Blume–Capel model on the fcc lattice, with J₁, h and D

The infinite fcc lattice consists of the integer points (x, y, z) with x + y + z even, with metric R² = x² + y² + z². Each site has a spin S = 0 or ±1, and H = Σ J SᵢSⱼ + Σ D Sᵢ² − Σ h Sᵢ, counting each pair once, with couplings labelled by symmetry class.

class | R² | example | pairs per site
1 | 2 | (0,0,0) to (1,1,0) | 6

Bound the ground-state energy per site, E₀, for (J₁, h, D) = (1, 6, 1), (2, 9, 6), (2, 2, −1), (1, 11, 2), (3, 23, 9), (2, 1, 5) and (2, 6, 3).

With spatial averages M = ⟨S⟩, Q = ⟨S²⟩ and C = ⟨SᵢSⱼ⟩, the energy per site is E = 6J₁C₁ − hM + DQ. An inequality that holds in every state of a small cluster can be averaged over all the cluster's symmetry images. That makes it a linear constraint on these moments in any configuration, periodic or not. Below, a, b, c, … are the values on a cluster's sites, in order, and brackets give the classes of their pairs. Each step adds a constraint that the last optimum violates, and minimizes E again. The steps were picked from a wider search, with the final certificate known.

For (1, 6, 1), E = −6M + Q + 6C₁. Term by term, E ≥ −12 at the moments (M, Q, C₁) = (1, 0, −1).
On the site a (0,0,0), the integer N = a has ⟨N⟩ = M and ⟨N²⟩ = Q, so N(N−1) ≥ 0 gives L₁ = −M + Q ≥ 0. It was −1 at the last optimum; now linear programming gives E ≥ −11 at (1, 1, −1).
On (0,0,0), (1,1,0) [in class 1], (a+b)(a+b−1) ≥ 0 gives L₂ = −M + Q + C₁ ≥ 0. It was −1; now E ≥ −5 at (1, 1, 0).
On the sites of L₂, −a − b + ab ≥ −1 in all 3² states, so L₃ = 1 − 2M + C₁ ≥ 0. It was −1, but (0, 1, −1) still reaches −5.
On the equilateral triangle a (0,0,0), b (1,1,0), c (1,0,1) [all pairs in class 1], (a+b+c)(a+b+c−1) ≥ 0 gives L₄ = −M + Q + 2C₁ ≥ 0. It was −1; now E ≥ −3 at (1/3, 1, −1/3).
On the regular tetrahedron a (0,0,0), b (1,1,0), c (1,0,1), d (0,1,1) [all pairs in class 1], N = a+b+c+d has ⟨N⟩ = 4M and ⟨N²⟩ = 4Q + 12C₁, so (N−1)(N−2) ≥ 0 gives L₅ = 1 − 6M + 2Q + 6C₁ ≥ 0. It was −1; now E ≥ −2 at (1/2, 1, 0).
The certificate is E + 2 = L₅ + (1 − Q), in which no term is negative. From above, a search of periodic cells suggests S = −1 at (0,0,0); otherwise S = +1, with periods (2,0,0), (0,2,0), (0,0,2) (4-site cell). Per cell SᵢSⱼ sums to 0 over 24 pairs, which matches the optimum, so E₀ = −2.
Relative to the ordering energy (a uniformly random configuration’s energy minus this one’s), 2/3 + 2 = 8/3, the gap went 375%, 338%, 113%, 113%, 38%, 0, and dropping one constraint reopens it to 38% (L₅). For general couplings the multipliers are h − 6J₁ on L₃, (12J₁ − h)/6 on L₅ and (12J₁ − h − 3D)/3 on (1 − Q). Varying h alone, the proof holds for 6 ≤ h ≤ 9.

For (2, 9, 6), E = −9M + 6Q + 12C₁. With L₁ to L₅, E ≥ −3/4 at (1/4, 1/4, 0).
The certificate is E + 3/4 = (3/4)L₁ + (15/4)L₄ + (3/4)L₅. Take S = +1 at (0,0,0); otherwise S = 0, with periods (2,0,0), (0,2,0), (0,0,2) (4-site cell). Per cell SᵢSⱼ sums to 0 over 24 pairs, which matches the optimum, so E₀ = −3/4.
Relative to the ordering energy, 4 + 3/4 = 19/4, dropping one constraint reopens the gap to 63% (L₄) or 16% (L₅). Dropping just L₁ costs nothing. The simpler choice of S = 0 everywhere has moments (0, 0, 0), so the certificate's nonzero term is L₅ = 1, and it lies (3/4)·1 = 3/4 above the lower bound.

For (2, 2, −1), E = −2M − Q + 12C₁. With L₁ to L₅, E ≥ −11 at (−1, 1, −1).
On the sites of L₄, (a+b+c)(a+b+c+1) ≥ 0 gives L₆ = M + Q + 2C₁ ≥ 0. It was −2; now E ≥ −7 at (0, 1, −1/2).
On the sites of L₄, ab + ac + bc ≥ −1 in all 3³ states, so L₇ = 1 + 3C₁ ≥ 0. It was −1/2; now E ≥ −16/3 at (1/6, 1, −1/3).
On the sites of L₅, N = a+b+c+d has ⟨N⟩ = 4M and ⟨N²⟩ = 4Q + 12C₁, so N(N−1) ≥ 0 gives L₈ = −M + Q + 3C₁ ≥ 0. It was −1/6; now E ≥ −5 at (0, 1, −1/3).
The certificate is E + 5 = 2L₇ + 2L₈ + 3(1 − Q). Take S = −1 where y ≡ 0 mod 2; otherwise S = +1 (2-site cell). Per cell SᵢSⱼ sums to −4 over 12 pairs, which matches the optimum, so E₀ = −5.
Relative to the ordering energy, −2/3 + 5 = 13/3, the gap went 138%, 46%, 7.7%, 0, and dropping one constraint reopens it to 9.2% (L₇) or 7.7% (L₈). As M = L₇ − L₈ − (1 − Q), any configuration within ε of E₀ has −(1/2)ε ≤ M ≤ (1/2)ε.

For (1, 11, 2), E = −11M + 2Q + 6C₁. With L₁ to L₈, E ≥ −33/8 at (5/8, 5/8, 1/4).
On the sites of L₄, (a+b+c−1)(a+b+c−2) ≥ 0 gives L₉ = 2 − 9M + 3Q + 6C₁ ≥ 0. It was −1/4; now E ≥ −4 at (2/3, 2/3, 1/3).
On the sites of L₅, N = a+b+c+d has ⟨N⟩ = 4M and ⟨N²⟩ = 4Q + 12C₁, so (N−2)(N−3) ≥ 0 gives L₁₀ = 3 − 10M + 2Q + 6C₁ ≥ 0. It was −1/3; now E ≥ −15/4 at (3/4, 3/4, 1/2).
The certificate is E + 15/4 = (1/2)L₁ + (3/2)L₃ + (3/4)L₁₀. Take S = 0 at (0,0,0); otherwise S = +1, with periods (2,0,0), (0,2,0), (0,0,2) (4-site cell). Per cell SᵢSⱼ sums to 12 over 24 pairs, which matches the optimum, so E₀ = −15/4.
Relative to the ordering energy, 4/3 + 15/4 = 61/12, the gap went 7.4%, 4.9%, 0, and dropping one constraint reopens it to 4.9% (L₁), 4.9% (L₃) or 4.9% (L₁₀). For general couplings the multipliers are (h + D − 12J₁)/2 on L₁, (3h − 24J₁ − 3D)/2 on L₃ and (12J₁ − h + D)/4 on L₁₀. Varying h alone, the proof holds for 10 ≤ h ≤ 14. Below 10 the structure is beaten by S = −1 at (0,0,0); otherwise S = +1, with periods (2,0,0), (0,2,0), (0,0,2) (4-site cell), with moments (1/2, 1, 0). Above 14 it is beaten by S = +1 everywhere, with moments (1, 1, 1).

For (3, 23, 9), E = −23M + 9Q + 18C₁. With L₁ to L₁₀, E ≥ −4 at (1/2, 1/2, 1/6).
The certificate is E + 4 = 3L₁ + (5/2)L₅ + (1/2)L₁₀. Take S = +1 where y ≡ 0 mod 2; otherwise S = 0 (2-site cell). Per cell SᵢSⱼ sums to 2 over 12 pairs, which matches the optimum, so E₀ = −4.
Relative to the ordering energy, 6 + 4 = 10, dropping one constraint reopens the gap to 3.3% (L₁) or 6.7% (L₅). Dropping just L₁₀ costs nothing. The simpler choice of S = 0 everywhere has moments (0, 0, 0), so the certificate's nonzero terms are L₅ = 1 and L₁₀ = 3, and it lies (5/2)·1 + (1/2)·3 = 4 above the lower bound.

For (2, 1, 5), E = −M + 5Q + 12C₁. With L₁ to L₁₀, E ≥ 0 at (0, 0, 0).
The certificate is E = (9/5)L₆ + (14/5)L₈ + (2/5)Q. Take S = 0 everywhere. Per cell SᵢSⱼ sums to 0 over 6 pairs, which matches the optimum, so E₀ = 0.
Relative to the ordering energy, 10/3, dropping one constraint reopens the gap to 90% (L₆) or 20% (L₈). As C₁ = (1/5)L₆ + (1/5)L₈ − (2/5)Q, any configuration within ε of E₀ has −ε ≤ C₁ ≤ (1/9)ε.

For (2, 6, 3), E = −6M + 3Q + 12C₁. With L₁ to L₁₀, E ≥ −3/2 at (1/4, 1, −1/4).
On the regular tetrahedron a (0,0,0), b (1,1,0), c (1,0,1), d (0,1,1), add these lines, whose means follow the arrows:
  −(a + b + c + d) → −4M
  ab + ac + ad + bc + bd + cd → 6C₁
Over 3⁴ states the least sum is −2, so L₁₁ = 1 − 2M + 3C₁ ≥ 0. It was −1/4; now E ≥ −5/4 at (1/4, 3/4, −1/6).
The certificate is E + 5/4 = (1/4)L₅ + (5/2)L₈ + L₁₁. Take S = −1 at (0,0,0); S = 0 at (1,0,1); otherwise S = +1, with periods (2,0,0), (0,2,0), (0,0,2) (4-site cell). Per cell SᵢSⱼ sums to −4 over 24 pairs, which matches the optimum, so E₀ = −5/4.
Relative to the ordering energy, 2 + 5/4 = 13/4, the gap went 7.7%, 0, and dropping one constraint reopens it to 3.8% (L₅), 23% (L₈) or 7.7% (L₁₁). For general couplings the multipliers are (h + D − 4J₁)/4 on L₅, (4J₁ − h + D)/2 on L₈ and 2J₁ − D on L₁₁. Varying D alone, the proof holds for 2 ≤ D ≤ 4. Below 2 the structure is beaten by S = −1 where y ≡ 0 mod 2; otherwise S = +1 (2-site cell), with moments (0, 1, −1/3). Above 4 it is beaten by S = +1 at (0,0,0); otherwise S = 0, with periods (2,0,0), (0,2,0), (0,0,2) (4-site cell), with moments (1/4, 1/4, 0).

The searches whose results were kept took 0.6 s.